A moment bootstrap for the Hubbard model on the square bilayer at n = 1

Spin-½ electrons move on an infinite two-dimensional lattice with sites A and B in each cell. Each cell's bonds, with the far end's cell offset in brackets, are of two types:
  α: A–A(1,0), B–B(1,0), A–A(0,1), B–B(0,1), with t = 1
  β (between the layers): A–B, with t = 0.5
Each site has five bonds.

  H = −Σ_bonds t T_ij + Σ_sites (U/2) q_i²,

with T_ij = Σ_σ (c†_iσ c_jσ + h.c.) and q_i = n_i − 1. Here U = 4. There is n = 1 electron per site, and e is the ground-state energy per site. Which families of operators raise the lower bound on e most?

Bounds on e are rounded outwards (lower ones down, upper ones up). Gaps and percentages come from the rounded bounds.

For any operators O_a, the matrix ⟨O_a† O_b⟩ is positive semidefinite. The expectation values (moments) of a ground state averaged over the symmetries of H, particle–hole included, obey this. So the least energy of all symmetric moments that do, and that have the given density, is a lower bound, which a sum of squares certifies. Sites are named by position, so B10 is site B of cell (1,0). The equation of motion
  [c↑(A11), H] = −[c↑(A01) + c↑(A10) + c↑(A12) + c↑(A21)] + 4(n↓(A11) − ½) c↑(A11) − 0.5 c↑(B11)
suggests which O to try.

Positive density matrices on single bonds, kept throughout, give e ≥ −3.6098. At that optimum the amplitudes g = ⟨c†_i↑ c_j↑⟩ around a site have Σg² = 5 × 0.488² ≈ 1.191, above Pauli's limit ⟨n↑⟩(1 − ⟨n↑⟩) = 0.500 × 0.500 ≈ 0.250. Operators are taken from windows: those of radius 0 to 2, counted in bonds, around the sites A00 A01 A10 hold 3, 13 and 31 sites. Taking as O every c_i and c†_i in the largest window gives −1.6927. That optimum has Σg² = 4 × 0.205² + 0.142² ≈ 0.188. The site is empty, spin up, spin down or doubly occupied with probabilities 0.022, 0.478, 0.478 and 0.022, for which Cauchy–Schwarz allows 0.478(√0.022 + √0.022)² ≈ 0.042, so no state has these moments. Adding b_iσ = (2n_i,−σ − 1)c_iσ gives −1.0961. With windows of radius 0, 1 and 2 this bound is −2.4755, −1.1492 and −1.0961.

Upper bounds come from trial states. Uncorrelated sites, filled at random so as to minimize just the on-site terms, have energy 0. A Hartree–Fock state in a doubled cell (local spins up to 0.34, hardly any net spin) gives e ≤ −0.8363. Separate strips holding 4/5 of the bonds, in matrix-product states of bond dimension 50, give e ≤ −0.6831. A gap is the distance from a lower bound to −0.8363, relative to the energy 0.8363 gained over the uncorrelated sites.

Each round now tries every remaining family and keeps the best. One-site operators fill the window of radius 2, and the others that of radius 1, which has 17 bonds. Here a pair i, j is a bond; l is two bonds from i; S is the spin. Adjoints and all spin components are included. The 4-site ρ is the density matrix of the sites A00 B00 A01 B01. A ground state also has ⟨[H, O]⟩ = 0, which is tried for number-conserving O of low degree whose equation needs no new moments. Trials above a size limit were skipped. Each entry is the rise of the rounded lower bound, in percent of the distance 0.2598 from −1.0961 to the upper bound, and 0 stands for anything under 0.05.
family | new moments at first | round 1 | round 2 | round 3 | round 4 | round 5
{n_i, n_i², S_i, c†_i c_j} | 188 | 0 | 0 | 0 | 0 | 0.2
{c_i c_i, c_i c_j} | 71 | 0 | 0 | 0 | 0 | 0
q_i c_j | 96 | 4.1 | 0.4 | 0.4 | 0.2 | kept
S_i c_j | 128 | 18.7 | kept | kept | kept | kept
c†_i c_j c_j | 95 | 0.7 | 0.1 | 0.2 | 0.2 | not tried
S_i S_j | 65 | 0 | 0 | 0 | 0 | 0
S_i b_j | 128 | 7.0 | 2.7 | 5.7 | kept | kept
S_i c_l | 325 | 8.7 | 7.3 | kept | kept | kept
4-site ρ | 160 | 0 | 0 | 0 | 0 | 0
⟨[H, O]⟩ = 0 | 0 | no equations | no equations | no equations | no equations | no equations
Once S_i c_l is in, the gain from S_i b_j grows from 2.7% to 5.7%. Most of what q_i c_j offered in round 1 is also supplied by S_i c_j.

In the ladder each row adds to those above it. The last columns are some uncertified means at one optimum. Sums and limits use their unrounded values.
added | moments | largest matrix | seconds for this solve alone | lower bound | gap | q_i² | T_ij on α | T_ij on β | S_i·S_j on α | S_i·S_j on β | Σg² | its Cauchy–Schwarz limit
bonds only | 13 | 4 | <0.1 | −3.6098 | 332% | 0.392 | 1.952 | 1.952 | −0.456 | −0.456 | 1.191 | 0.238
c_i | 23 | 31 | <0.1 | −1.6927 | 102% | 0.044 | 0.819 | 0.568 | −0.717 | −0.585 | 0.188 | 0.042
b_i | 46 | 62 | <0.1 | −1.0961 | 31% | 0.223 | 0.722 | 0.393 | −0.352 | −0.256 | 0.140 | 0.174
S_i c_j | 174 | 96 | 0.3 | −1.0474 | 25% | 0.263 | 0.735 | 0.411 | −0.170 | −0.091 | 0.146 | 0.194
S_i c_l | 644 | 156 | 2 | −1.0285 | 23% | 0.270 | 0.731 | 0.430 | −0.144 | −0.059 | 0.145 | 0.197
S_i b_j | 1055 | 190 | 4 | −1.0138 | 21% | 0.280 | 0.732 | 0.436 | −0.147 | −0.056 | 0.146 | 0.201
q_i c_j | 1344 | 224 | 7 | −1.0133 | 21% | 0.280 | 0.732 | 0.437 | −0.147 | −0.056 | 0.146 | 0.202
{n_i, n_i², S_i, c†_i c_j} | 1509 | 224 | 7 | −1.0129 | 21% | 0.280 | 0.732 | 0.436 | −0.147 | −0.058 | 0.146 | 0.202
all the others at once | 2109 | 258 | 10 | −1.0098 | 21% | 0.289 | 0.739 | 0.443 | −0.144 | −0.057 | 0.149 | 0.206
A spin with five neighbours has Σ_j S_i·S_j ≥ −1.75. In the row 'b_i', a site holds a spin with probability 0.776, which allows −1.358, yet the sum is −1.662. The later rows respect this to 0.01.

From the bound −1.0129 after round 5, leaving out c_i costs 0.2576; b_i costs 0.1035; S_i c_l costs 0.0266; S_i b_j costs 0.0145; S_i c_j costs 0.0133; q_i c_j costs 0.0009; {n_i, n_i², S_i, c†_i c_j} costs 0.0004.

The gap 0.1735 of the best bound splits among the terms of H by the difference of their uncertified means:
term | coefficient per site | mean in the bound | in the best trial state | part of the gap
q_i² | 2 | 0.289 | 0.272 | −0.034
T_ij on α bonds | −2 | 0.739 | 0.651 | 0.176
T_ij on β bonds | −0.25 | 0.443 | 0.315 | 0.032

Result: −1.0098 ≤ e ≤ −0.8363, a gap of 21%.